Extended Bose–Hubbard model on the square bilayer at fixed chemical potential: moment bootstrap

Each site of the infinite square bilayer (one layer directly above the other) holds any number of bosons, n = b†b. A site has 4 in-plane bonds and 1 interlayer bond.
H = −Σ_in-plane (b_i†b_j + h.c.) − Σ_interlayer (b_i†b_j + h.c.) + ½ Σ_in-plane n_i n_j + ½ Σ_interlayer n_i n_j + 2 Σ n_i(n_i − 1) − 3 Σ n_i.
Bound e, the lowest energy per site over all particle numbers.

Bounds and proved ranges are rounded outwards (lower ends down, upper ends up). Gaps come from the rounded bounds.

For a first lower bound, dropping (b_i − b_j)†(b_i − b_j) ≥ 0 and n_i n_j ≥ 0 from every bond leaves 2n(n − 1) − 8n on each site. For n = 0, 1, 2, … this convex function starts 0, −8, −12, −12, −8, so e ≥ −12.

Trial states give the upper bounds −5.608 from a mean-field product with ⟨n⟩ = 1.37 and |⟨b⟩| = 1.13; −5.668 from a product of clusters of 4 sites.

The bootstrap works with the moments of a large periodic lattice's ground state, which stays a ground state when averaged over the space group, complex conjugation and the global phase. Let 1 be a neighbour of site 0 across an in-plane bond and 2 be a neighbour across an interlayer bond, and average over the choices. Then
e = −3⟨n⟩ + 2⟨b†²b²⟩ − 4⟨b₀†b₁⟩ − ⟨b₀†b₂⟩ + ⟨n₀n₁⟩ + ¼⟨n₀n₂⟩.
Minimizing this under constraints that the ground state obeys gives a lower bound. For any operators O, the matrix ⟨O†O′⟩ is positive (positivity), and ⟨[H, O]⟩ = 0 (stationarity). As no O can lower the energy, the matrix G(O, O′) = ½⟨O†[H, O′] + O′†[H, O]⟩ is positive too (stability). For example,
G(b, b) = 3⟨n⟩ − 4⟨b†²b²⟩ + 4⟨b₀†b₁⟩ + ⟨b₀†b₂⟩ − 2⟨n₀n₁⟩ − ½⟨n₀n₂⟩
G(b†, b†) = −3 + (15/2)⟨n⟩ + 4⟨b†²b²⟩ − 4⟨b₀†b₁⟩ − ⟨b₀†b₂⟩ + 2⟨n₀n₁⟩ + ½⟨n₀n₂⟩
G(n, n) = 4⟨b₀†b₁⟩ + ⟨b₀†b₂⟩
G(b², b²) = 2⟨b†²b²⟩ − 8⟨b†³b³⟩ + 8⟨b₀†²b₀b₁⟩ + 2⟨b₀†²b₀b₂⟩ − 4⟨b₀†²b₁†b₀²b₁⟩ − ⟨b₀†²b₂†b₀²b₂⟩
G(b†b², b†b²) = −⟨b†²b²⟩ − 9⟨b†³b³⟩ − 4⟨b†⁴b⁴⟩ + 8⟨b₀†²b₀b₁⟩ + 2⟨b₀†²b₀b₂⟩ − 2⟨b₀†²b₁†b₀²b₁⟩ − ½⟨b₀†²b₂†b₀²b₂⟩ + 4⟨b₀†³b₀²b₁⟩ + ⟨b₀†³b₀²b₂⟩ − 2⟨b₀†³b₁†b₀³b₁⟩ − ½⟨b₀†³b₂†b₀³b₂⟩
G(b†², b†²) = −4 + 50⟨n⟩ + 46⟨b†²b²⟩ + 8⟨b†³b³⟩ − 16⟨b₀†b₁⟩ − 4⟨b₀†b₂⟩ + 16⟨n₀n₁⟩ + 4⟨n₀n₂⟩ − 8⟨b₀†²b₀b₁⟩ − 2⟨b₀†²b₀b₂⟩ + 4⟨b₀†²b₁†b₀²b₁⟩ + ⟨b₀†²b₂†b₀²b₂⟩
G(b, b†b²) = −⟨b†²b²⟩ − 4⟨b†³b³⟩ + 4⟨b₀†²b₀b₁⟩ + ⟨b₀†²b₀b₂⟩ − 2⟨b₀†²b₁†b₀²b₁⟩ − ½⟨b₀†²b₂†b₀²b₂⟩

The first rung is positivity for the operators 1, b₀², b₀³, and b, b† and n on site 0 and its 5 neighbours. Later rungs add stationarity and stability, which grow with the moments in use, and these groups of operators with their adjoints (not counting any that the first rung has):
hops (10 operators): b_i†b_j, n_j on bonds at site 0
far (24 operators): b within two steps
cubics (52 operators): b_i, n_i b_i, n_i b_j, b_i†b_j² on the hops' bonds
pairs (21 operators): b_i², b_i b_j there
quartics (31 operators): b_i†²b_i², b_i†²b_i b_j, n_i n_j there
integers: ⟨O†(n₀ − m)(n₀ − m − 1)O′⟩ is positive, for m = 0…3 and O of degree 2 or less
Each dual certificate is checked in interval arithmetic. Its residual is controlled by a priori bounds ⟨b†ᵏbᵏ⟩ ≤ 3.0, 6.0, 11, 20, … for k = 1, 2, …, which follow from G(bᵏ, bᵏ) ≥ 0.

Each row keeps the earlier constraints. Where there was a choice, the first column shows the gap that each candidate would leave, and the best was taken. Gaps to −5.668 are relative to the size of the best trial state's hopping energy, which is 6.43.
gap if added | added | moments | largest matrix | e ≥ | gap | seconds (other candidates excluded)
– | first rung | 13 | 7 | −7.693 | 31% | 0.03
– | stationarity and stability | 36 | 7 | −7.693 | 31% | 0.02
hops 8.2%, far 31%, cubics 16%, pairs 31%, quartics 29%, integers 29% | hops | 150 | 17 | −6.198 | 8.2% | 0.06
far 8.2%, cubics 6.3%, pairs 7.1%, quartics 6.3%, integers 8.2% | quartics | 334 | 48 | −6.075 | 6.3% | 0.2
far 6.3%, cubics 5.6%, pairs 6.3%, integers 6.1% | cubics | 997 | 48 | −6.031 | 5.6% | 2
far 4.3%, pairs 5.6%, integers 5.6% | far | 1406 | 48 | −5.945 | 4.3% | 5
pairs 4.3%, integers 4.3% | pairs | 1406 | 48 | −5.945 | 4.3% | 7
– | integers | 1406 | 48 | −5.943 | 4.3% | 6
The last rung has 80 stationarity equations. Its gap is 7.2% without stability, 6.4% without hops, 6.1% without cubics, 5.6% without far, 5.1% without quartics and still 4.3% without any one of stationarity, pairs or integers.

Some optimal moments of the first and last rungs follow. They are uncertified, and quantities at an optimum use their unrounded values. Extremizing a moment on the last rung, with the energy held below the best trial state's, proves a range for it. A dash marks a first-rung moment that isn't in e, or a range that wasn't calculated.
moment | first rung | last rung | proved range
⟨n⟩ | 1.54 | 1.39 | 1.29 to 1.46
⟨b†²b²⟩ | 0.83 | 1.28 | 1.05 to 1.45
⟨b₀†b₁⟩ | 1.54 | 1.32 | 1.15 to 1.38
⟨b₀†b₂⟩ | 1.538 | 1.317 | –
⟨n₀n₁⟩ | 2.367 | 1.796 | –
⟨b†³b³⟩ | – | 0.776 | –
At the last optimum, G(b, b†b²)² ≤ G(b, b) G(b†b², b†b²) reads 0.960² ≤ 1.14 × 4.23. The density is strictly between 1 and 2, which excludes a Mott insulator of integer filling. In all, −5.943 ≤ e ≤ −5.668. Fitted to the last rung's moments, the operator A ≈ b₀ + 0.13n₀b₀ − 0.32 Σ_in-plane b_j − 0.24 Σ_interlayer b_j + 0.045n₀ Σ_in-plane b_j + 0.022n₀ Σ_interlayer b_j + 0.018 Σ_in-plane n_j b_j + 0.037 Σ_interlayer n_j b_j has ⟨A†A⟩ = 0.00030 before rounding, against 1.4 for its first term alone, so its square is a nearly tight constraint.

With stationarity, stability, hops, quartics and cubics added, at other chemical potentials:
coefficient of Σ n | e ≥ | trial state's e | ⟨n⟩
−1 | −3.56 | −3.24 | 0.92 to 1.17
−2 | −4.72 | −4.37 | 1.08 to 1.33
−4 | −7.51 | −7.12 | 1.41 to 1.65
−5 | −9.15 | −8.73 | 1.57 to 1.80